The first electron miniband of an InGaAs-based superlattice with three layers in 12 nm

At zero in-plane momentum, an electron's envelope u(z) has H = −(d/dz) p (d/dz) + V, with p = (38.1/m) meV nm² for a relative mass m. These model layers repeat without end:

layer | material | d (nm) | V (meV) | m
1 | In0.52Al0.48As | 2 | 520 | 0.075
2 | In0.53Ga0.47As | 7 | 0 | 0.043
3 | InP | 3 | 240 | 0.08

Enclose miniband 1 for all Bloch vectors, in meV.

All bounds are rounded outwards (lower ones down, upper ones up). Widths, gaps and percentages come from the printed bounds.

A free (Neumann) cut lets u jump, so it can only lower the levels. A hard (Dirichlet) one forces u = 0, and can only raise them. Neither leaves any dependence on the Bloch vector. Cutting all three interfaces leaves boxes with levels V + p(jπ/d)², from j = 0 if free and j = 1 if hard. Here p ≈ 508.0, 886.0, 476.3 and pπ²/d² ≈ 1253, 178.5, 522.3. Rounded outwards, the free levels start 0, 178 and the hard ones 179, 714.

Each level is certified by a count. A layer's solution with end values u and w gives ⟨H − E⟩ = a(u² + w²) − 2buw, where q = √(|E − V|/p), a = pq cot qd and b = pq/sin qd (hyperbolic if E < V). Adding these forms gives an exact Schur complement, a cyclic matrix in which neighbouring interfaces couple by −b (the last by +b if u is antiperiodic). So the levels below E number Σ ⌊qd/π⌋, over layers with E > V, plus that matrix's negative pivots (Wittrick–Williams).

By Floquet theory the bottom of miniband 1 is the first periodic level. At E = 67, with p and q unrounded in the later columns:

layer | E − V | q | qd | a | b
1 | −453 | 0.9443 | 1.889 | 502.18 | 148.54
2 | 67 | 0.2750 | 1.925 | −90.07 | 259.77
3 | −173 | 0.6027 | 1.808 | 302.90 | 96.73

From the interface before layer 1, the diagonal is 805.08, 412.11, 212.83 and the corner entry −96.73. These rounded entries have pivots 805, 385, 0.87, of the same signs as the exact ones, so the count is 0 + 0 = 0 and the bottom is above 67.

The top of miniband 1 is the first antiperiodic level. At E = 71:

layer | E − V | q | qd | a | b
1 | −449 | 0.9401 | 1.880 | 500.35 | 149.18
2 | 71 | 0.2831 | 1.982 | −109.23 | 273.57
3 | −169 | 0.5957 | 1.787 | 300.07 | 97.75

From the interface before layer 1, the diagonal is 800.42, 391.12, 190.84 and the corner entry 97.75. These rounded entries have pivots 800, 363, −0.57, of the same signs as the exact ones, so the count is 0 + 1 = 1 and the top is below 71.

Bisecting on the same count gives the levels for each choice of cut:

cut at | bottom ≥ | top ≤ | excess over the last row's width | time
every interface | 0 | 179 | 4490% | –
middle of layer 1 only | 63.3 | 74.8 | 195% | 46 ms on average
middle of layer 2 only | 59 | 237 | 4464% | –
middle of layer 3 only | 61.7 | 76.5 | 279% | –
no cut | 67.06 | 70.96 | – | 21 ms

The free cut in layer 1 loses about 3.8 at the bottom. Adding γu² just after it and subtracting γu² just before it changes nothing in the uncut crystal, but makes the bound 66.04 at γ = 160, 67.06 at γ = 310 and −292.11 at γ = 630 meV nm. These γ are chosen from the uncut crystal's edge state, as about half, once and twice its p(du/dz)/u ≈ 313 there.

With no cut, the bottom is also at most 67.07 and the top at least 70.95, so the width lies in [3.88, 3.90]. Miniband 2 starts in [256.64, 256.65], so the gap above lies in [185.68, 185.70].